An acceptor in a cubic valence band

The Luttinger parameters are γ₁ = 1, γ₂ = 0.2 and γ₃ = 0.4. With spin-3/2 matrices J, in effective atomic units, H = 0.75p² − 0.2Σ_a p_a²J_a² − 0.4Σ_(a<b) p_ap_b(J_aJ_b + J_bJ_a) − 1/r. Enclose E, the lowest level with F_z = L_z + J_z ≡ 3/2 mod 4 and odd parity, in the 3D continuum.

Bounds, including intermediate ones, are rounded outwards (lower ones down, upper ones up). Gaps and percentages come from the printed numbers.

The bands' inverse masses are 0.6 and 1.4 along [001], and 0.2 and 1.8 along [111]. The kinetic energy is ½p·Gp for a 12×12 matrix G, whose symmetric choice has eigenvalues −0.3211 (×4), 1.121 (×4), 1.8 (×2) and 2.6 (×2). The momenta commute, so −0.07iε_abc J_c + 0.27iε_abc J_c³ can be added to G_ab for free, which makes them 0.1920 (×4), 0.2043 (×4), 1.39875 (×2) and 3.80875 (×2).

The kinetic energy is at least 0.0955p², and the sector's lowest Coulomb level has n = 2, so E ≥ −1/(2·0.191·2²) ≥ −0.6545. From above, the trial function r e^(−λr) with nℓ, m, spin = 2p, 0, 3/2 has ⟨H⟩ = 0.42λ² − 0.5λ, and λ = 0.6 gives E ≤ −0.1488.

To prove E ≥ ε, show that H − ε has no negative eigenvalue. For a share t of the kinetic energy, write H − ε = [t(p² + λ²)/2 − 1/r] + W. The bracket is diagonal in the Sturmians, which are Coulomb functions with the common exponent λ and ⟨1/r⟩ = 1. Its entries are tλn − 1, with n = radial nodes + ℓ + 1, so only the first few are negative. W is a sum of squares ‖Xψ‖². Projecting each Xψ on a few Sturmians can only lower it, and leaves a finite matrix (Bazley–Fox).

Now every square is projected on n ≤ N + 1 and ℓ ≤ max ℓ + 1. The upper bound is Rayleigh–Ritz's on n ≤ N, with its own λ, and both are checked in interval arithmetic.
N | max ℓ | functions | λ | t | lower | upper | gap/binding | seconds, given λ
2 | 1 | 3 | 2.2 | 0.18 | −0.451 | −0.26 | 0.51 | 0.08
3 | 2 | 6 | 2.1 | 0.19 | −0.441 | −0.26 | 0.49 | 0.09
4 | 3 | 16 | 2.1 | 0.17 | −0.386 | −0.354 | 0.086 | 0.1
6 | 5 | 47 | 2.1 | 0.17 | −0.3754 | −0.3693 | 0.016 | 0.1
8 | 6 | 89 | 2.1 | 0.16 | −0.3742 | −0.3704 | 0.010 | 0.1
11 | 7 | 212 | 2.5 | 0.11 | −0.37289 | −0.37234 | 0.0015 | 0.3
15 | 8 | 356 | 2 | 0.18 | −0.37278 | −0.37240 | 0.0010 | 0.6
19 | 9 | 690 | 3 | 0.082 | −0.372659 | −0.372604 | 1.5e-4 | 2
The binding energy obeys 0.372604 ≤ −E ≤ 0.372659, and relative gaps use its lower end. The earlier lower bound falls short of the best upper one by 76% (G's least eigenvalue).

At N = 11 and ε = −0.37289, W = ½p·(G − 0.11)p + 0.02914.

Keeping only the lowest angular momenta, at N = 11 and the same λ, with t searched afresh:
max ℓ | its weight in ψ at N = 19 (uncertified) | lower | upper
1 | 0.8956 | −0.452 | −0.26
3 | 0.0901 | −0.3823 | −0.358
5 | 0.0131 | −0.3741 | −0.3706

The best Ritz function's moments (uncertified), with the first trial's in brackets, are ⟨1/r⟩ ≈ 0.745 (0.300), ⟨r⟩ ≈ 1.73 (4.17), ⟨p²⟩ ≈ 2.54 (0.360), ⟨J_z⟩ ≈ 0.809 (1.50) and ⟨J_z²⟩ ≈ 1.30 (2.25).

Other levels, bounded the same way:
sector | level | lower | upper | level − E ≥ | ≤
F_z ≡ 3/2 mod 4, even | 1 | −0.8980 | −0.8960 | −0.5254 | −0.5233
F_z ≡ 1/2 mod 4, even | 1 | −0.8980 | −0.8960 | −0.5254 | −0.5233
F_z ≡ 1/2 mod 4, odd | 1 | −0.37276 | −0.37240 | −0.00016 | 0.00026

Varying a factor on γ₂ and γ₃:
factor | binding at least | at most
0.3 | 0.15116 | 0.15117
0.6 | 0.19814 | 0.19816
0.9 | 0.30190 | 0.30198
1 | 0.37260 | 0.37266